Sums of squares for the gap of a 5-state chain with a matrix-product ground state

On an infinite chain with the states |0⟩, |1⟩, |2⟩, |3⟩, |4⟩, Ω has amplitudes ⋯A(s₁)A(s₂)⋯, where
A(0) = [[1,0,0], [0,−1,0], [0,0,−2]]
A(1) = [[0,1,0], [0,0,−1], [1,0,0]]
A(2) = [[0,1,0], [0,0,1], [−1,0,0]]
A(3) = [[2,0,0], [0,2,0], [0,0,−1]]
A(4) = [[0,0,2], [2,0,0], [0,2,0]]
In H = Σhᵢ, each h projects 2 adjacent sites on the kernel of their density matrix in Ω. Bound the bulk gap Δ.

All bounds are rounded outwards (lower ones down, upper ones up). The percentage width comes from the printed bounds.

The entries of A(s₁)A(s₂) give the 2-site states that occur in Ω:
(1,1): |00⟩ + 2|03⟩ + 2|14⟩ + 2|24⟩ + 2|30⟩ + 4|33⟩ + 2|41⟩ − 2|42⟩
(1,2): |01⟩ + |02⟩ − |10⟩ + 2|13⟩ − |20⟩ + 2|23⟩ + 2|31⟩ + 2|32⟩ + 4|44⟩
(1,3): 2|04⟩ − |11⟩ + |12⟩ − |21⟩ + |22⟩ + 4|34⟩ − 4|40⟩ − 2|43⟩
(2,1): −2|04⟩ − |11⟩ + |12⟩ + |21⟩ − |22⟩ + 4|34⟩ + 2|40⟩ + 4|43⟩
(2,2): |00⟩ − 2|03⟩ − 2|14⟩ + 2|24⟩ − 2|30⟩ + 4|33⟩ + 2|41⟩ + 2|42⟩
(2,3): |01⟩ − |02⟩ + 2|10⟩ + |13⟩ − 2|20⟩ − |23⟩ − 2|31⟩ + 2|32⟩ + 4|44⟩
(3,1): −2|01⟩ + 2|02⟩ + |10⟩ + 2|13⟩ − |20⟩ − 2|23⟩ − |31⟩ + |32⟩ + 4|44⟩
(3,2): −4|04⟩ + |11⟩ + |12⟩ − |21⟩ − |22⟩ − 2|34⟩ − 2|40⟩ + 4|43⟩
(3,3): 4|00⟩ + 2|03⟩ + 2|14⟩ − 2|24⟩ + 2|30⟩ + |33⟩ − 2|41⟩ + 2|42⟩
They span 9 of 25 dimensions. Products of length 2 span all 3×3 matrices and 3 sites have exactly 9 zero-energy states. So on any longer stretch those differ only by their end indices, and Ω is the infinite chain's only one. The range of h, split into the parts P that it does not mix, is the orthogonal complement, spanned by these vectors:
P₁: |03⟩ − |14⟩; |03⟩ − |30⟩; |24⟩ − |41⟩; 2|00⟩ + 2|24⟩ − 2|33⟩ + |41⟩; 4|00⟩ − 2|03⟩ − |14⟩ − |24⟩ − 2|30⟩ − |41⟩ − 5|42⟩
P₂: |01⟩ + |02⟩ + |10⟩ + |20⟩; |10⟩ − |20⟩ + |31⟩ − |32⟩; |13⟩ + |23⟩ − |31⟩ − |32⟩; |01⟩ + |02⟩ − |10⟩ − |13⟩ − |20⟩ − |23⟩; |01⟩ + |10⟩ + 2|13⟩ − |23⟩ + |31⟩ − |44⟩; |01⟩ − |02⟩ − |10⟩ + |20⟩ − 2|23⟩ + |31⟩ − |32⟩ + |44⟩
P₃: |04⟩ − |12⟩ − |21⟩ + |43⟩; |11⟩ + |12⟩ + |21⟩ + |22⟩; |04⟩ + |11⟩ + |12⟩ − 2|22⟩; |12⟩ − 2|21⟩ + |22⟩ + |40⟩; |04⟩ − 2|11⟩ + |12⟩ + |22⟩ − |34⟩ + |43⟩

The transfer map E(X) = ΣA(s)XA(s)ᵀ is [[5,2,4], [4,5,2], [2,4,5]] on X₁₁,X₂₂,X₃₃ and [[3,0,4], [4,0,−2], [0,4,−4]] on X₁₂,X₂₃,X₃₁ (likewise transposed). From (x − 11)(x² − 4x + 7)(x³ + x² − 4x − 88)² = 0 its top eigenvalue is λ = 11, with left eigenvector L = diag(1, 1, 1) and right R = diag(1, 1, 1). The next in modulus is 4.46e^(±0.71πi), so the correlation length is 1.11.

One site has density matrix [[6,0,0,2,0], [0,3,−1,0,0], [0,−1,3,0,0], [2,0,0,9,0], [0,0,0,0,12]]/33. A single mode Σₓe^(ikx)(Oₓ − ⟨O⟩)Ω is orthogonal to Ω, so Δ is at most its energy f/S, where f and S are the Fourier sums over all x of ⟨O₀†HOₓ⟩ and of the connected Cₓ = ⟨O₀†Oₓ⟩. The 9 best distinct bounds from the |s⟩⟨t|, with k the best multiple of π/2 or π/3 for each O:
O | ⟨O⟩ | C₀, C₁, C₂ | f | k | S | Δ ≤
|0⟩⟨3| | 2/33 | 293/1089, 32/1089, 64/11979 | 0.307 − 0.00653 cos k | 0 | 0.338 | 0.889
|3⟩⟨0| | 2/33 | 194/1089, 32/1089, 64/11979 | 0.1751 − 0.002550 cos k | 0 | 0.2474 | 0.698
|3⟩⟨1| | 0 | 1/11, 0, 8/1331 | 0.0816 + 0.00605 cos k | π | 743/6897 | 0.702
|3⟩⟨2| | 0 | 1/11, 0, 8/1331 | 0.0816 + 0.00605 cos k | π | 191/1881 | 0.745
|3⟩⟨4| | 0 | 4/11, 0, 24/1331 | 0.3265 − 0.02938 cos k | 0 | 256/605 | 0.703
|4⟩⟨0| | 0 | 2/11, −4/363, −28/3993 | 0.132 + 0.000505 cos k | 2π/3 | 0.215 | 0.613
|4⟩⟨1| | 0 | 1/11, −4/363, −20/3993 | 0.06762 − 0.01009 cos k | 2π/3 | 0.1143 | 0.636
|4⟩⟨2| | 0 | 1/11, −4/363, −52/3993 | 0.0676 − 0.00770 cos k | 2π/3 | 0.136 | 0.526
|4⟩⟨3| | 0 | 3/11, 0, 24/1331 | 0.206 − 0.0201 cos k | 0 | 201/605 | 0.560
Optimizing a plane wave of one tensor B that replaces the A's on 1, 2, 3 sites (36, 180, 900 parameters, 9 s) gives Δ ≤ 0.163, 0.137, 0.134 at k = 3π/4.

Lower bounds. Let εₘ be the least nonzero level of m consecutive terms with open ends. Terms more than 1 apart commute, so their products are ≥ 0, and ‖h‖ ≤ 1. Squaring the block and adding its translates, as Knabe did, then gives Δ ≥ (mεₘ − 1)/(m − 1), which no length below makes positive. More flexibly, a semidefinite program makes Σᵢⱼhᵢhⱼ/(m − |i − j|) − γΣhᵢ/m + Y⊗1 − 1⊗Y ≥ 0 on the block, where Y acts on the excited states of m − 1 terms, within each class of strings that they connect. Over all translates Y cancels and only distant products are missing, so H² ≥ γH and Δ ≥ γ.
m | largest matrix | εₘ ≥ | unknowns in Y | γ | seconds
2 | 42 | 0.0896 | 51 | fails (≈ −0.49) | 0.07
3 | 209 | 0.1056 | 2301 | 0.0533 | 7

What mattered at m = 3. Each version of that inequality is limited by a worst block state (uncertified), whose products at distance 0, 1, … add up to about the best γ, in units of its energy. With Y = 0 it has 25, 53, 22% of its energy on successive terms, whereas Y forces equal shares.
version | % of its energy in the leading parts of h | products by distance | γ
Y = 0 | P₂: 38, P₁: 35, P₃: 27 | 1.000, −1.350, 0.058 | none
no products beyond distance 1 | P₂: 39, P₃: 32, P₁: 29 | 1.000, −1.203 | none
full | P₂: 38, P₁: 34, P₃: 28 | 1.0000, −1.0267, 0.0800 | 0.0533
The best trial state puts 37, 38, 25% of its energy in P₁, P₂, P₃.

So 0.0533 ≤ Δ ≤ 0.134, a width of 60% of the upper bound. A ring of 6 sites has gap 0.141 (uncertified), but these bounds are for the infinite chain.